Model of an ion on its second red and first blue sidebands with a Stark term: which of two sectors lies lower

A doublet (σz = ±1, σ₊ = σ₋† = |↑⟩⟨↓|) couples to an untruncated oscillator a. In units of a's quantum,
H = a†a + σz − 0.5σz a†a + 0.2(a²σ₊ + a†²σ₋) + 0.2(a†σ₊ + aσ₋).
E₁ is the lowest energy among the states that H connects to |0,↓⟩ (no quanta), and E₂ the same for |1,↓⟩. Enclose E₂ − E₁.

Bounds are rounded outwards (lower ones down, upper ones up), and pivots are rounded down. Gaps come from the printed numbers.

First sector. a²σ₊ annihilates |0,↓⟩, and a†σ₊ and a†²σ₋ alternately generate |0,↓⟩, |1,↑⟩, |3,↓⟩, |4,↑⟩, |6,↓⟩, …. In this chain d(n) = ⟨n|H|n⟩ and β(n) = ⟨n−1|H|n⟩², counting sites from 0.
|3j,↓⟩: d(2j) = 3j − 1 + 0.5(3j) = 4.5j − 1, β(2j) = 0.04(3j)(3j−1).
|3j+1,↑⟩: d(2j+1) = (3j+1) + 1 − 0.5(3j+1) = 1.5j + 1.5, β(2j+1) = 0.04(3j+1).
Thus d = −1, 1.5, 3.5, 3, 8, 4.5, 12.5, 6, … and β = 0, 0.04, 0.24, 0.16, 1.2, 0.28, 2.88, 0.4, ….

Second sector. a²σ₊ annihilates |1,↓⟩, and a†σ₊ and a†²σ₋ alternately generate |1,↓⟩, |2,↑⟩, |4,↓⟩, |5,↑⟩, |7,↓⟩, ….
|3j+1,↓⟩: d(2j) = (3j+1) − 1 + 0.5(3j+1) = 4.5j + 0.5, β(2j) = 0.04(3j+1)(3j).
|3j+2,↑⟩: d(2j+1) = (3j+2) + 1 − 0.5(3j+2) = 1.5j + 2, β(2j+1) = 0.04(3j+2).
Thus d = 0.5, 2, 5, 3.5, 9.5, 5, 14, 6.5, … and β = 0, 0.08, 0.48, 0.2, 1.68, 0.32, 3.6, 0.44, ….

In the first sector, ψ = (50, −4) has Σψ² = 2516 and Σdψ² = −2500 + 24 = −2476, and the links subtract 2(200√0.04) ≥ 80, so ⟨H⟩ ≤ (−2476 − 80)/2516 ≤ −1.015. For any weight q > 0, a link can lower the energy by at most qψ(n)² + (β/q)ψ(n−1)², by a completed square. So H ≥ diag R, with R(n) = d(n) − q(n) − β(n+1)/q(n+1) and q(0) = 0. In the second sector, q(2j) = 3j+1 and q(2j+1) = 0.4(3j+2) give, for n ≥ 1,
R(2j) = 4.5j + 0.5 − (3j+1) − 0.1 = 1.5j − 0.6,
R(2j+1) = 1.5j + 2 − 0.4(3j+2) − 0.04(3j+3) = 0.18j + 1.08.
Beyond site 3, R(n) ≥ R(5) = 1.44 ≥ x = 0.443, so there the pivots of H − x, eliminated inwards by p(n) = d(n) − x − β(n+1)/p(n+1), are at least q(n). From q(4) = 7, rounding down:
p(3): 3.057 − 1.68/7 → 2.817
p(2): 4.557 − 0.2/2.817 → 4.486
p(1): 1.557 − 0.48/4.486 → 1.45
p(0): 0.057 − 0.08/1.45 → 0.001
All are positive, so E₂ ≥ 0.443 > −1.015 ≥ E₁.

Conversely, for E₂, ψ = (50, −10, 2) has Σψ² = 2604 and Σdψ² = 1250 + 200 + 20 = 1470, and the links subtract 2(500√0.08 + 20√0.48) ≥ 310.5, so ⟨H⟩ ≤ (1470 − 310.5)/2604 ≤ 0.446. For E₁, q(2j) = 1.25(3j) and q(2j+1) = 0.4(3j+1) give
R(2j) = 4.5j − 1 − 1.25(3j) − 0.1 = 0.75j − 1.1,
R(2j+1) = 1.5j + 1.5 − 0.4(3j+1) − 0.032(3j+2) = 0.204j + 1.036.
Beyond site 3, R(n) ≥ R(4) = 0.4 ≥ x = −1.018, and from q(4) = 7.5:
p(3): 4.018 − 1.2/7.5 → 3.858
p(2): 4.518 − 0.16/3.858 → 4.476
p(1): 2.518 − 0.24/4.476 → 2.464
p(0): 0.018 − 0.04/2.464 → 0.001
Hence 1.458 ≤ E₂ − E₁ ≤ 0.446 + 1.018 = 1.464.

With more digits, and the two gaps' sum relative to the splitting of about 1.46:
last site kept | E₁ | E₂ | both gaps/splitting | decided | time
1 | [−1.01632, −1.01589] | [0.4442, 0.4485] | 0.0032 | yes | 6 ms
2 | [−1.0162476, −1.0162397] | [0.444733, 0.444821] | 6.6e-5 | yes | 6 ms
3 | [−1.01624294, −1.01624280] | [0.4447589, 0.4447639] | 3.5e-6 | yes | 6 ms
So 1.4610017 ≤ E₂ − E₁ ≤ 1.4610069 from the last row, against 1.5 without the coupling. The last row's upper states have ⟨a†a⟩ ≈ 0.00679 and ⟨σz⟩ ≈ −0.987, against ⟨a†a⟩ ≈ 1.04 and ⟨σz⟩ ≈ −0.927 (uncertified).

With the couplings scaled by λ:
λ | E₂ − E₁
0.25 | [1.49, 1.50]
0.5 | [1.49, 1.50]
0.75 | [1.47, 1.48]
1 | [1.46, 1.47]
1.25 | [1.43, 1.44]
1.5 | [1.40, 1.41]
2 | [1.32, 1.33]